Three electrons on a ring with a barrier

Three electrons (ħ = m = 1) move in the continuum on a ring of circumference 16, with −8 ≤ x ≤ 8, in the potential v(x) = χ[−0.5, 0.5], where χ is 1 on its interval and 0 elsewhere. They have the softened Coulomb repulsion w(r) = 1/√(r² + 1) along the chord r = (16/π)|sin(πΔx/16)|. E is the lowest doublet without flux. What does a flux Φ of half a quantum do?

Bounds, including those on w and one-electron levels, are rounded outwards (lower ones down, upper ones up). Gaps come from the printed numbers.

The lowest one-electron levels are:
Φ | orbital | free wavenumber | energy to first order in v | certified at least
0 | 1 | 0 | 0 + 0.063 | 0.016
0 | 2, 3 | ±(1/8)π | 0.077 + 0.063 ± 0.061 | 0.078, 0.148
0 | 4, 5 | ±(1/4)π | 0.308 + 0.063 ± 0.056 | 0.313, 0.412
½ | 1, 2 | ±(1/16)π | 0.019 + 0.063 ± 0.062 | 0.019, 0.065
½ | 3, 4 | ±(3/16)π | 0.173 + 0.063 ± 0.059 | 0.176, 0.263
Dropping w gives E ≥ 2 × 0.016 + 0.078 = 0.110, and w ≥ w(16/π) ≥ 0.192 for each of three pairs raises that to 0.686.

A preliminary trial state gives E ≤ 1. Bazley's inequality w ≥ P[P(w + c)⁻¹P]⁻¹P − c holds for any projection P and shift c > 0. If P keeps the orbital products with energy under the cutoff 1 + 3c, all others stay at or above 1, and a finite matrix gives the bound. Projected singly, the pairs in the orbitals (1,1,2), even or odd under exchange, would trade means for harmonic means:
pair | number | ⟨w⟩ | 1/⟨1/(w + 0.02)⟩ − 0.02
(1,1) even | 1 | 0.427 | 0.328
(1,2) odd | 1.5 | 0.377 − 0.137 ≈ 0.240 | 0.227
(1,2) even | 0.5 | 0.377 + 0.137 ≈ 0.514 | 0.407
First order is about 0.110 + 0.427 + 1.5 × 0.240 + 0.5 × 0.514 ≈ 1.154. The cutoff 1.06 keeps 58 doublets and gives 0.989. The best trial state's main configurations in the first eight orbitals have these uncertified weights.
orbitals | energy | in that matrix's lowest state | in the best trial state
(1,1,2) | 2 × 0.016 + 0.078 = 0.110 | 0.6371 | 0.6287
(1,2,3) | 0.016 + 0.078 + 0.148 = 0.242 | 0.1392 | 0.1403
(2,3,3) | 0.078 + 2 × 0.148 = 0.374 | 0.1002 | 0.1011
(1,1,4) | 2 × 0.016 + 0.313 = 0.345 | 0.0411 | 0.0417
(1,3,4) | 0.016 + 0.148 + 0.313 = 0.477 | 0.0302 | 0.0310
(1,2,5) | 0.016 + 0.078 + 0.412 = 0.506 | 0.0237 | 0.0243
(2,3,5) | 0.078 + 0.148 + 0.412 = 0.638 | 0.0075 | 0.0084
all others | – | 0.0210 | 0.0245

Rayleigh–Ritz gives upper bounds, and gaps are relative to w's effect, 0.882.
c | cutoff | states | lower | upper | gap | time
0.02 | 1.06 | 58 | 0.9898 | 0.9932 | 0.39% | 30 ms
0.3 | 1.9 | 147 | 0.99120 | 0.99165 | 0.051% | 40 ms
1 | 4 | 477 | 0.991465 | 0.991518 | 0.0060% | 0.12 s
2 | 7 | 1150 | 0.991493 | 0.991505 | 0.0014% | 0.64 s
So 0.991493 ≤ E ≤ 0.991505. The trial state has ⟨Σw⟩ ≈ 0.785 and largest natural occupations 1.578, 0.979, 0.383, 0.040.

The same method encloses the other states.
state | bound without w | main orbitals and weight | lower | upper | minus E
lowest quartet at Φ = 0 | 0.242 | (1,2,3), 96% | 1.006169 | 1.006180 | [0.014664, 0.014687]
lowest doublet at Φ = ½ | 0.103 | (1,1,2), 63% | 0.984489 | 0.984503 | [−0.007016, −0.006990]
lowest quartet at Φ = ½ | 0.260 | (1,2,3), 96% | 1.0227164 | 1.0227243 | [0.0312114, 0.0312313]
The flux lowers the ground state by between 0.006990 and 0.007016. The ground state is a doublet at both fluxes.

Other repulsions give:
w | ground state at Φ = 0 | at Φ = ½ | shift
0.1/√(r² + 1) | doublet [0.21331, 0.21333] | doublet [0.20708, 0.20710] | [−0.00625, −0.00621]
0.25/√(r² + 1) | doublet [0.35805, 0.35808] | doublet [0.35186, 0.35188] | [−0.00622, −0.00617]
0.5/√(r² + 1) | doublet [0.58231, 0.58240] | doublet [0.57590, 0.57598] | [−0.00650, −0.00633]
1.5/√(r² + 1) | doublet [1.37466, 1.37470] | doublet [1.36752, 1.36755] | [−0.00718, −0.00711]